Slowest relaxation of a stirred mixture of 3 species

N particles react by
2A ⇌ A + B, k = 3 forward, 1 back
2A ⇌ A + C, k = 1 forward, 1 back
A + B ⇌ 2B, k = 3 forward, 1 back
A + C ⇌ B + C, k = 3 forward, 1 back
A + C ⇌ 2C, k = 1 forward, 1 back
B + C ⇌ 2C, k = 1 forward, 3 back
at rates k·nn′/N, or k·n(n − 1)/N for like reactants. Bound the master equation's least nonzero decay rate Δ, over all compositions, as N → ∞.

All bounds are rounded outwards (lower ones down, upper ones up). The percentage width comes from the printed bounds.

Write dp/dt = −Hp/N. Detailed balance holds at A:B:C = 1:3:1, so H is similar to a sum of positive terms hᵢⱼ, one for each pair of particles. Two particles: H = [[8,−1,−1,0,0,0], [−6,4,0,−2,0,0], [−2,0,5,0,−1,−2], [0,−3,0,2,0,0], [0,0,−3,0,2,−6], [0,0,−1,0,−1,8]] on AA,AB,AC,BB,BC,CC. So a pair term has norm at most 9.759.

Upper bounds. The fractions obey a′ = −4a² − 2ab − 3ac + b² + bc + c², b′ = 3a² + 2ab + 3ac − b² − 2bc + 3c², c′ = a² + bc − 4c². Near an equilibrium, linear observables are eigenfunctions up to an error of order 1/√N, so each nonzero eigenvalue x of the linearized dynamics is at least Δ. Its matrix is minus the Jacobian. For example, by composition A:B:C,
1:3:1 has [[17,−5,−2], [−15,6,−3], [−2,−1,5]]/5, x(5x² − 28x + 27) = 0, so Δ ≤ (14 − √61)/5 ≤ 1.238.

Lower bounds. H² sums products of pair terms that coincide (≥ 0), share one particle (T) or are disjoint (R ≥ 0). If T + tR ≥ κH for n particles and some fixed t, averaging over the n-subsets of N particles gives T + tR(n − 3)/(N − 3) ≥ κH(N − 2)/(n − 2). For large N the left side is at most H², so Δ ≥ κ/(n − 2). For n = 3, κ is the least generalized eigenvalue away from the zero mode. On the class of connected states on which H acts:
AAA,AAB,AAC,ABB,ABC,ACC,BBB,BBC,BCC,CCC: H = [[24,−2,−2,0,0,0,0,0,0,0], [−18,16,0,−4,−1,0,0,0,0,0], [−6,0,18,0,−2,−4,0,0,0,0], [0,−12,0,10,0,0,−6,0,0,0], [0,−2,−12,0,11,−6,0,−4,−2,0], [0,0,−4,0,−1,18,0,0,−2,−6], [0,0,0,−6,0,0,6,0,0,0], [0,0,0,0,−6,0,0,6,−6,0], [0,0,0,0,−1,−6,0,−2,12,−18], [0,0,0,0,0,−2,0,0,−2,24]], T = [[408,−56,−58,6,5,6,0,0,0,0], [−504,214,36,−68,−14,6,18,2,0,0], [−174,12,240,0,−37,−86,0,6,10,18], [162,−204,0,118,6,0,−60,0,0,0], [90,−28,−222,4,106,−72,0,−42,10,72], [18,2,−86,0,−12,234,0,8,−36,−156], [0,54,0,−60,0,0,42,0,0,0], [0,6,54,0,−63,72,0,36,−42,108], [0,0,30,0,5,−108,0,−14,108,−450], [0,0,6,0,4,−52,0,4,−50,408]], κ = −0.5065
That proves nothing.

Lower bounds on Δ as n grows. Knabe's version uses only the n-particle gap ε and the pair term's norm, and the other columns are κ/(n − 2):
n | largest matrix | gap ε of H ≥ | Knabe (ε − 9.759)/(n − 2) | t = 0 | t = 1 | t = 100 | seconds
3 | 10 | 0.5736 | none | fails (≈ −0.51) | fails (≈ −0.51) | fails (≈ −0.51) | 0.02
4 | 15 | 0.9806 | none | fails (≈ −0.36) | fails (≈ −0.26) | 0.969 | 0.02
5 | 21 | 1.449 | none | fails (≈ −0.27) | fails (≈ −0.12) | 1.11 | 0.02
7 | 36 | 2.571 | none | fails (≈ −0.15) | 0.0629 | 1.184 | 0.03
10 | 66 | 4.7 | none | fails (≈ −0.062) | 0.236 | 1.212 | 0.04
15 | 136 | 9.345 | none | 0.0143 | 0.437 | 1.224 | 0.1
25 | 351 | 21.5 | 0.510 | 0.0802 | 0.704 | 1.2315 | 0.9

So 1.2315 ≤ Δ ≤ 1.238, a width of 0.53% of the upper bound. A worst state (uncertified) at n = 25, t = 100 has mean composition 19:59:22%, against 20:60:20% for the best equilibrium above.